A moment bootstrap for the spinless t–V model on the staggered dimer ladder at n = 1/2

Spinless fermions move on an infinite one-dimensional lattice with sites A, B, C and D in each cell. Each cell's bonds, with the far end's cell offset in brackets, are of three types:
  α (strong legs): A–B, D–C(1), with t = 1, V = 1
  β (weak legs): C–D, B–A(1), with t = 0.8, V = 0.8
  γ (rungs): A–C, B–D, with t = 1, V = 1
Each site has three bonds.

  H = Σ_bonds [−t T_ij + V q_i q_j],

with T_ij = c†_i c_j + h.c. and q_i = n_i − ½. There are n = 1/2 fermions per site, or 2 per cell, and e is the ground-state energy per site. Which families of operators raise the lower bound on e most?

Bounds on e are rounded outwards (lower ones down, upper ones up), and a tiny safety margin can shift even round values. Gaps and percentages come from the rounded bounds.

For any operators O_a, the matrix ⟨O_a† O_b⟩ is positive semidefinite. The expectation values (moments) of a ground state averaged over the symmetries of H, particle–hole included, obey this. So the least energy of all symmetric moments that do, and that have the given density, is a lower bound, which a sum of squares certifies. Sites are named by position, so B1 is site B of cell 1. The equation of motion
  [c(A1), H] = −0.8 c(B0) − [c(B1) + c(C1)] + 0.8 q(B0) c(A1) + [q(B1) + q(C1)] c(A1)
suggests which O to try.

Positive density matrices on single bonds, kept throughout, give e ≥ −1.7501. At that optimum the amplitudes g = ⟨c†_i c_j⟩ around a site have Σg² = 3 × 0.500² ≈ 0.750, above Pauli's limit ⟨n⟩(1 − ⟨n⟩) = 0.500 × 0.500 ≈ 0.250. Operators are taken from windows: those of radius 0 to 8, counted in bonds, around the sites B0 A1 hold 2, 6, 10, 14, …, 30 and 34 sites. Taking as O every c_i and c†_i in the largest window gives −1.0244. With windows of radius 0, 1, 2, 3, 5 and 8 this bound is −1.7501, −1.1193, −1.0417, −1.0340, −1.0264 and −1.0244.

Upper bounds come from trial states. Uncorrelated sites, filled at random, have energy 0. A Hartree–Fock state (densities that differ by up to 0.47 on equivalent sites) gives e ≤ −0.7763. Matrix-product states of bond dimension 16, 40 and 100 give e ≤ −0.7880, −0.7888 and −0.7889. A gap is the distance from a lower bound to −0.7889, relative to the energy 0.7889 gained over the uncorrelated sites.

Each round now tries every remaining family and keeps the best. One-site operators fill the window of radius 7, and the others that of radius 6, which has 36 bonds. Here a pair i, j is a bond; a triple i, j, k is any three connected sites; l is two bonds from i. Adjoints are included. The 6-site ρ is the density matrix of the sites A0 B0 C0 D0 A1 C1. A ground state also has ⟨[H, O]⟩ = 0, which is tried for number-conserving O of low degree whose equation needs no new moments. Trials above a size limit were skipped. Each entry is the rise of the rounded lower bound, in percent of the distance 0.2355 from −1.0244 to the upper bound, and 0 stands for anything under 0.05.
family | new moments at first | round 1 | round 2 | round 3 | round 4 | round 5
{n_i, c†_i c_j} | 172 | 49.6 | 0.8 | 0.5 | kept | kept
c_i c_j | 68 | 0 | 0 | 0 | 0 | 0
q_i c_j | 209 | 86.8 | kept | kept | kept | kept
c†_i c_j c_k | 1119 | 0 | not tried | not tried | not tried | not tried
c_i c_j c_k | 147 | 0 | 0 | 0 | 0 | 0
c_i c_l | 111 | 0 | 0 | 0 | 0 | 0
q_i c_l | 320 | 0 | 5.5 | kept | kept | kept
6-site ρ | 132 | 77.6 | 3.1 | 0.2 | 0.6 | kept
⟨[H, O]⟩ = 0 | 0 | no equations | 0 | 0 | 0.2 | 0.1
Once q_i c_j is in, the gain from q_i c_l grows from 0% to 5.5%. Most of what 6-site ρ offered in round 1 is also supplied by q_i c_j. Most of what {n_i, c†_i c_j} offered in round 1 is also supplied by q_i c_j.

In the ladder each row adds to those above it. The last columns are some uncertified means at one optimum. Sums and limits use their unrounded values.
added | moments | largest matrix | seconds for this solve alone | lower bound | gap | T_ij on α | T_ij on β | q_i q_j on β | T_ij on γ | q_i q_j on γ | Σg² | Pauli's limit
bonds only | 6 | 2 | <0.1 | −1.7501 | 122% | 1.000 | 1.000 | −0.250 | 1.000 | −0.250 | 0.750 | 0.250
c_i | 36 | 34 | <0.1 | −1.0244 | 30% | 0.679 | 0.373 | −0.250 | 0.372 | −0.250 | 0.184 | 0.250
q_i c_j | 245 | 106 | 0.2 | −0.8201 | 4.0% | 0.607 | 0.336 | −0.113 | 0.383 | −0.123 | 0.157 | 0.250
q_i c_l | 791 | 198 | 2 | −0.8072 | 2.3% | 0.638 | 0.341 | −0.106 | 0.347 | −0.106 | 0.161 | 0.250
{n_i, c†_i c_j} | 952 | 198 | 3 | −0.8061 | 2.2% | 0.630 | 0.351 | −0.104 | 0.350 | −0.106 | 0.161 | 0.250
6-site ρ | 1028 | 198 | 3 | −0.8047 | 2.0% | 0.626 | 0.363 | −0.104 | 0.346 | −0.104 | 0.161 | 0.250
⟨[H, O]⟩ = 0 | 1028 | 198 | 4 | −0.8044 | 2.0% | 0.636 | 0.355 | −0.100 | 0.347 | −0.101 | 0.163 | 0.250

From the bound −0.8044 after round 5, leaving out c_i costs 0.0226; q_i c_j costs 0.0071; q_i c_l costs 0.0054; {n_i, c†_i c_j} costs 0.0022; 6-site ρ costs 0.0012; ⟨[H, O]⟩ = 0 costs 0.0003.

The gap 0.0155 of the best bound splits among the terms of H by the difference of their uncertified means:
term | coefficient per site | mean in the bound | in the best trial state | part of the gap
T_ij on α bonds | −0.5 | 0.63563 | 0.70014 | −0.0323
q_i q_j on α bonds | 0.5 | −0.16071 | −0.16135 | −0.0003
T_ij on β bonds | −0.4 | 0.35483 | 0.30358 | 0.0205
q_i q_j on β bonds | 0.4 | −0.10024 | −0.06604 | 0.0137
T_ij on γ bonds | −0.5 | 0.34727 | 0.34052 | 0.0034
q_i q_j on γ bonds | 0.5 | −0.10110 | −0.08009 | 0.0105

Result: −0.8044 ≤ e ≤ −0.7889, a gap of 2.0%. The best mean-field energy found, −0.7763, is too high by 0.0126 to 0.0281.